One electron on the bare nuclei of C₂H₄ClFO (SMILES OCC(F)Cl)

The 9 nuclei of C₂H₄ClFO are fixed by this idealized Z-matrix, in bohr and degrees:
O1
C2 O1 2.7
C3 C2 2.9 O1 111
F4 C3 2.6 C2 108 O1 −65
Cl5 C3 3.35 C2 111 O1 175
H6 O1 1.85 C2 107 C3 60
H7 C2 2.05 O1 107 H6 180
H8 C2 2.05 O1 108 H6 −60
H9 C3 2.05 C2 112 O1 55
One nonrelativistic electron in ℝ³ has H = −½Δ − Σ Zᵢ/rᵢ in atomic units. We enclose the deepest levels of this ion, C₂H₄ClFO⁴⁹⁺.

Bounds are rounded outwards (lower ones down, upper ones up). Percentages come from the printed numbers.

Near a nucleus Z, the other 8 attract by Φ + U₁ + U₂ + …, where the multipole Uₗ has the angular mean square (Mₗrˡ)²/(2l+1), so M₁ is the field. Its 1s level should be near e = −Z²/2 − Φ. Distances are shown rounded, but all sums use them unrounded.
F4: Φ = 8/5.39 + 6/4.45 + 6/2.6 + 17/4.88 + 1/4.70 + 1/6.22 + 1/4.85 + 1/3.80 ≈ 9.469, so e ≈ −49.969. The fields, 0.89 from C3, 0.71 from Cl5, 0.30 from C2, 0.28 from O1 and 4 more, combine to M₁ = 1.95; M₂ = 0.444 and M₃ = 0.130.
Cl5: Φ = 8/7.58 + 6/5.16 + 6/3.35 + 9/4.88 + 1/8.04 + 1/5.47 + 1/5.61 + 1/4.42 ≈ 6.566, so e ≈ −151.066. The fields, 0.53 from C3, 0.38 from F4, 0.23 from C2, 0.14 from O1 and 4 more, combine to M₁ = 1.30; M₂ = 0.265 and M₃ = 0.059.

Cutting space into disjoint balls and their exterior, with Neumann conditions, lowers every level. For a nucleus alone in a ball of radius d, the slopes of hydrogen's regular s and p solutions at Zd give floors, in units of Z²: Cl (d = 0.9) has its first two levels above −0.501×289 and −0.126×289; F (d = 1.1) has its first two levels above −0.501×81 and −0.142×81; O (d = 0.7) has no level under −0.503×64; C (d = 0.7) has no level under −0.522×36; H (d = 0.5) has no level under −3.056. In Cl5's ball the others attract by at most Σ Z/(distance − 0.9) ≈ 8/6.68 + 6/4.26 + 6/2.45 + 9/3.98 + 1/7.14 + 1/4.57 + 1/4.71 + 1/3.52, which rounds up to 8.2. The exterior's potential is harmonic, so it is lowest on some ball's surface. For each ball, here are that attraction, the floors under its first two levels, and the floor under the potential on its surface.
ball | others | first | second | surface
O1 | 10.7 | −42.9 | – | −22.2
C2 | 15.1 | −33.9 | – | −23.7
C3 | 17.5 | −36.3 | – | −26.1
F4 | 13.3 | −53.9 | −24.9 | −21.5
Cl5 | 8.2 | −153.0 | −44.7 | −27.1
H9 (the worst H) | 15.0 | −18.1 | – | −17.0
So at most 2 levels lie under ρ = −44.7, set by Cl5's second level, and the ground energy is at least −153, against −1250 for the united atom. The balls tried give no ρ a full hartree above the 1s levels of C and O, so those aren't enclosed.

With that count, Temple's lower bound lies about σ²/(−44.7 − e) under the energy of a trial function with variance σ². A plain 1s has σ² ≈ M₁²/Z² + 9M₂²/2Z⁴ + 45M₃²/Z⁶. The factor 1 + Σ Uₗ(1/(lZ²) + r/((l+1)Z)), over l ≤ L, cancels those multipoles and gains about 9M₁²/4Z⁴ + 15M₂²/2Z⁶ + 525M₃²/8Z⁸.
F4: σ² ≈ 1.95²/81 + 0.444²/1458 + 0.130²/11810 ≈ 0.047, and with every remainder bounded it is at most 0.048, costing 0.048/5.27 = 0.0091. Polarizing gains 0.0013 + 2.8×10⁻⁶ + 2.6×10⁻⁸, and leaves σ² ≤ 0.00021, 1.5×10⁻⁵, 1.3×10⁻⁵ for L = 1, 2, 3.
Cl5: σ² ≈ 1.30²/289 + 0.265²/18560 + 0.059²/536390 ≈ 0.0059, and with every remainder bounded it is at most 0.0059, costing 0.0059/106 = 5.6×10⁻⁵. Polarizing gains 4.6×10⁻⁵ + 2.2×10⁻⁸ + 3.3×10⁻¹¹, and leaves σ² ≤ 4.2×10⁻⁶, 2.3×10⁻⁸, 1.5×10⁻⁸ for L = 1, 2, 3.

Lehmann's method treats the 2 functions together: if (H−λ)(H−ρ) is negative on the span of m of them, m levels lie between λ and ρ. Terms between sites are bounded by Cauchy–Schwarz. This and Ritz's upper bounds take 0.2 s of interval arithmetic. The table has each level's enclosure without polarization, its widths before rounding as L grows, and the best enclosure.
level | near | L=0 | widths at L=1, 2, 3 | best | width/Φ
1 | Cl5 | [−151.066361, −151.066305] | 4×10⁻⁸, 2×10⁻¹⁰, 1×10⁻¹⁰ | [−151.066350772, −151.066350771] | 2×10⁻⁸%
2 | F4 | [−49.9778, −49.9687] | 4×10⁻⁵, 3×10⁻⁶, 2×10⁻⁶ | [−49.970108, −49.970105] | 3×10⁻⁵%

To more digits F4's e is in [−49.9687915, −49.9687914], so level 2 lies between 0.00131 and 0.00132 below it. The balls' −153 was 1.3% too low.